The second electron miniband of a CdTe/CdMgTe superlattice with five layers in 9 nm

At zero in-plane momentum, an electron's envelope u(z) has H = −(d/dz) p (d/dz) + V, with p = (38.1/m) meV nm² for a relative mass m. These model layers repeat without end:

layer | material | d (nm) | V (meV) | m
1 | Cd0.7Mg0.3Te | 1 | 360 | 0.12
2 | CdTe | 2.5 | 0 | 0.1
3 | Cd0.9Mg0.1Te | 0.8 | 120 | 0.11
4 | Cd0.7Mg0.3Te | 1.2 | 360 | 0.12
5 | CdTe | 3.5 | 0 | 0.1

Enclose miniband 2 for all Bloch vectors, in meV.

All bounds are rounded outwards (lower ones down, upper ones up). Widths, gaps and percentages come from the printed bounds.

A free (Neumann) cut lets u jump, so it can only lower the levels. A hard (Dirichlet) one forces u = 0, and can only raise them. Neither leaves any dependence on the Bloch vector. Cutting all five interfaces leaves boxes with levels V + p(jπ/d)², from j = 0 if free and j = 1 if hard. Here p ≈ 317.5, 381, 346.36, 317.5, 381 and pπ²/d² ≈ 3134, 602, 5341, 2176, 307. Rounded outwards, the free levels start 0, 0, 120 and the hard ones 307, 602, 1228.

Cutting through the middles of layers 1 and 4 leaves two wells.

between layers | lowest free levels ≥ | lowest hard levels ≤
1 and 4 | 89.2, 380.0 | 201.5, 792.1
4 and 1 | 67.9, 327.0 | 171.9, 692.4

Sorted, these put miniband 2 in [89.2, 201.5] and miniband 3 above 327.0, which proves a gap between them.

Each level is certified by a count. A layer's solution with end values u and w gives ⟨H − E⟩ = a(u² + w²) − 2buw, where q = √(|E − V|/p), a = pq cot qd and b = pq/sin qd (hyperbolic if E < V). Adding these forms gives an exact Schur complement, a cyclic matrix in which neighbouring interfaces couple by −b (the last by +b if u is antiperiodic). So the levels below E number Σ ⌊qd/π⌋, over layers with E > V, plus that matrix's negative pivots (Wittrick–Williams).

By Floquet theory the bottom of miniband 2 is the second antiperiodic level. At E = 131.3, with p and q unrounded in the later columns:

layer | E − V | q | qd | a | b
1 | −228.7 | 0.8487 | 0.849 | 390.31 | 282.36
2 | 131.3 | 0.5870 | 1.468 | 23.16 | 224.86
3 | 11.3 | 0.1806 | 0.144 | 429.94 | 434.46
4 | −228.7 | 0.8487 | 1.018 | 350.30 | 223.83
5 | 131.3 | 0.5870 | 2.055 | −117.54 | 252.67

From the interface before layer 1, the diagonal is 272.77, 413.47, 453.10, 780.24, 232.76 and the corner entry 252.67. These rounded entries have pivots 273, 121, 35.9, −4483, 1.3, of the same signs as the exact ones, so the count is 0 + 1 = 1 and the bottom is above 131.3.

The top of miniband 2 is the second periodic level. At E = 187.4:

layer | E − V | q | qd | a | b
1 | −172.6 | 0.7373 | 0.737 | 373.05 | 290.46
2 | 187.4 | 0.7013 | 1.753 | −49.32 | 271.72
3 | 67.4 | 0.4411 | 0.353 | 414.83 | 442.07
4 | −172.6 | 0.7373 | 0.885 | 330.27 | 232.98
5 | 187.4 | 0.7013 | 2.455 | −325.78 | 421.35

From the interface before layer 1, the diagonal is 47.27, 323.73, 365.51, 745.10, 4.49 and the corner entry −421.35. These rounded entries have pivots 47.3, −1461, 416, 275, −2.5, of the same signs as the exact ones, so the count is 0 + 2 = 2 and the top is below 187.4.

Bisecting on the same count gives the levels for each choice of cut:

cut at | bottom ≥ | top ≤ | excess over the last row's width | time
every interface | 0 | 602 | 976% | –
every barrier | 89.2 | 201.5 | 101% | 0.3 s
middle of layer 1 only | 110.2 | 190.9 | 44% | 87 ms on average
middle of layer 2 only | 119 | 346 | 306% | –
middle of layer 3 only | 118 | 235 | 109% | –
middle of layer 4 only | 130.1 | 187.4 | 2.4% | –
middle of layer 5 only | 107 | 351 | 336% | –
no cut | 131.39 | 187.32 | – | 63 ms

The free cut in layer 1 loses about 21 at the bottom. Adding γu² just after it and subtracting γu² just before it changes nothing in the uncut crystal, but makes the bound 128.12 at γ = 230, 131.39 at γ = 470 and 129.27 at γ = 930 meV nm. These γ are chosen from the uncut crystal's edge state, as about half, once and twice its p(du/dz)/u ≈ 467 there.

With no cut, the bottom is also at most 131.40 and the top at least 187.31, so the width lies in [55.91, 55.93]. Miniband 1 ends in [103.38, 103.39], so the gap below lies in [28.00, 28.02]. Miniband 3 starts in [351.24, 351.25], so the gap above lies in [163.92, 163.94].